The Neumann gap of a polyomino of 17 squares

· · · · A · · ·
· · · B C · D ·
· E · F G H I J
K L M N · O · ·
· · · P · Q · ·

With ∂ψ/∂n = 0 on the boundary of these 17 unit squares, the continuum −∇² has λ₁ = 0. Bound λ₂. Where does the comparison with a graph lose?

Bounds are rounded outwards (lower ones down, upper ones up). Widths come from the printed bounds.

Let m be the mean of ψ on a square. Over adjacent pairs, Σ(m − m′)² ≤ ∫|∇ψ|², and the variance within the squares is at most ∫|∇ψ|²/π². Adding the variances between and within them gives 1/λ₂ ≤ 1/a + 1/π², where a is the gap of the squares' graph Laplacian.

Dropping BF leaves a tree. Join every pair of squares by its path. By Cauchy–Schwarz, 17/a is at most the largest total length of the paths through one link.

link | smaller side | sizes | each side's summed distances to it | total length
FG | EFKLMNP | 7, 10 | 16, 19 | 7×10 + 10×16 + 7×19 = 363
FN | EKLMNP | 6, 11 | 10, 29 | 6×11 + 11×10 + 6×29 = 350
GH | DHIJOQ | 6, 11 | 8, 28 | 6×11 + 11×8 + 6×28 = 322
MN | EKLM | 4, 13 | 5, 41 | 4×13 + 13×5 + 4×41 = 281
LM | EKL | 3, 14 | 2, 54 | 3×14 + 14×2 + 3×54 = 232
HI | DIJ | 3, 14 | 2, 42 | 3×14 + 14×2 + 3×42 = 196
CG | ABC | 3, 14 | 2, 37 | 3×14 + 14×2 + 3×37 = 181
HO | OQ | 2, 15 | 1, 44 | 2×15 + 15×1 + 2×44 = 133
EL | E | 1, 16 | 0, 69 | 16 + 69 = 85
KL | K | 1, 16 | 0, 69 | 16 + 69 = 85
OQ | Q | 1, 16 | 0, 59 | 16 + 59 = 75
DI | D | 1, 16 | 0, 57 | 16 + 57 = 73
IJ | J | 1, 16 | 0, 57 | 16 + 57 = 73
AC | A | 1, 16 | 0, 52 | 16 + 52 = 68
BC | B | 1, 16 | 0, 52 | 16 + 52 = 68
NP | P | 1, 16 | 0, 49 | 16 + 49 = 65

So a ≥ 17/363 and λ₂ ≥ 0.0466. The full Laplacian has the diagonal (1, 2, 3, 1, 1, 3, 3, 3, 3, 1, 1, 3, 2, 3, 2, 1, 1). With 0.0786 taken off it, the pivots are 0.921, 1.92, 1.32, 0.921, 0.921, 2.20, 1.27, 2.14, 1.37, 0.190, 0.921, 0.751, 0.589, 0.143, −2.02, 3.28, 0.0011. Only O's is negative, so a > 0.0786 and λ₂ ≥ 0.0779. From above, try a bilinear ψ with these corner values:

  ·   ·   ·   ·  −2  −2   ·   ·   ·
  ·   ·   ·  −1  −2  −2 −14 −14   ·
  ·  17  18   0  −1  −5 −12 −14 −15
 19  18  15   7   2  −8 −11 −14 −15
 19  18  14   9   8 −12 −11   ·   ·
  ·   ·   ·   9   9 −12 −12   ·   ·

Summed from A to Q, ∫|∇ψ|² = (0 + 12 + 46 + 16 + 28 + 220 + 330 + 172 + 40 + 6 + 6 + 76 + 264 + 166 + 46 + 4 + 4)/6 = 718/3, ∫ψ² = (144 + 42 + 244 + 6568 + 10414 + 250 + 480 + 2998 + 5872 + 7572 + 12324 + 9544 + 4686 + 1600 + 3988 + 2758 + 4972)/36 = 18614/9 and ∫ψ = −1/4. Without its mean, ψ gives λ₂ ≤ 0.116. On triangles of diameter h, Crouzeix–Raviart elements with Liu's correction, and conforming linear ones, give these lower and upper bounds:

h | edges | lower | upper | width/upper | time
1 | 119 | 0.087 | 0.120 | 28% | 10 ms
1/2 | 442 | 0.096 | 0.110 | 13% | 30 ms
1/4 | 1700 | 0.0998 | 0.1051 | 5.0% | 60 ms
1/8 | 6664 | 0.1014 | 0.1035 | 2.0% | 0.4 s (also bounding λ₃ to λ₆)

Test each step on an accurate normalized trial state, of energy 0.1024 (uncertified). Its Σ(m − m′)² is 0.0804, which is 79% of that energy. Its means carry 99.3% of the norm, and their Rayleigh quotient on the graph is 0.0810, against a ≈ 0.0787. The largest jumps in m are 0.13 at GH, 0.11 at FN, 0.11 at MN and 0.11 at FG.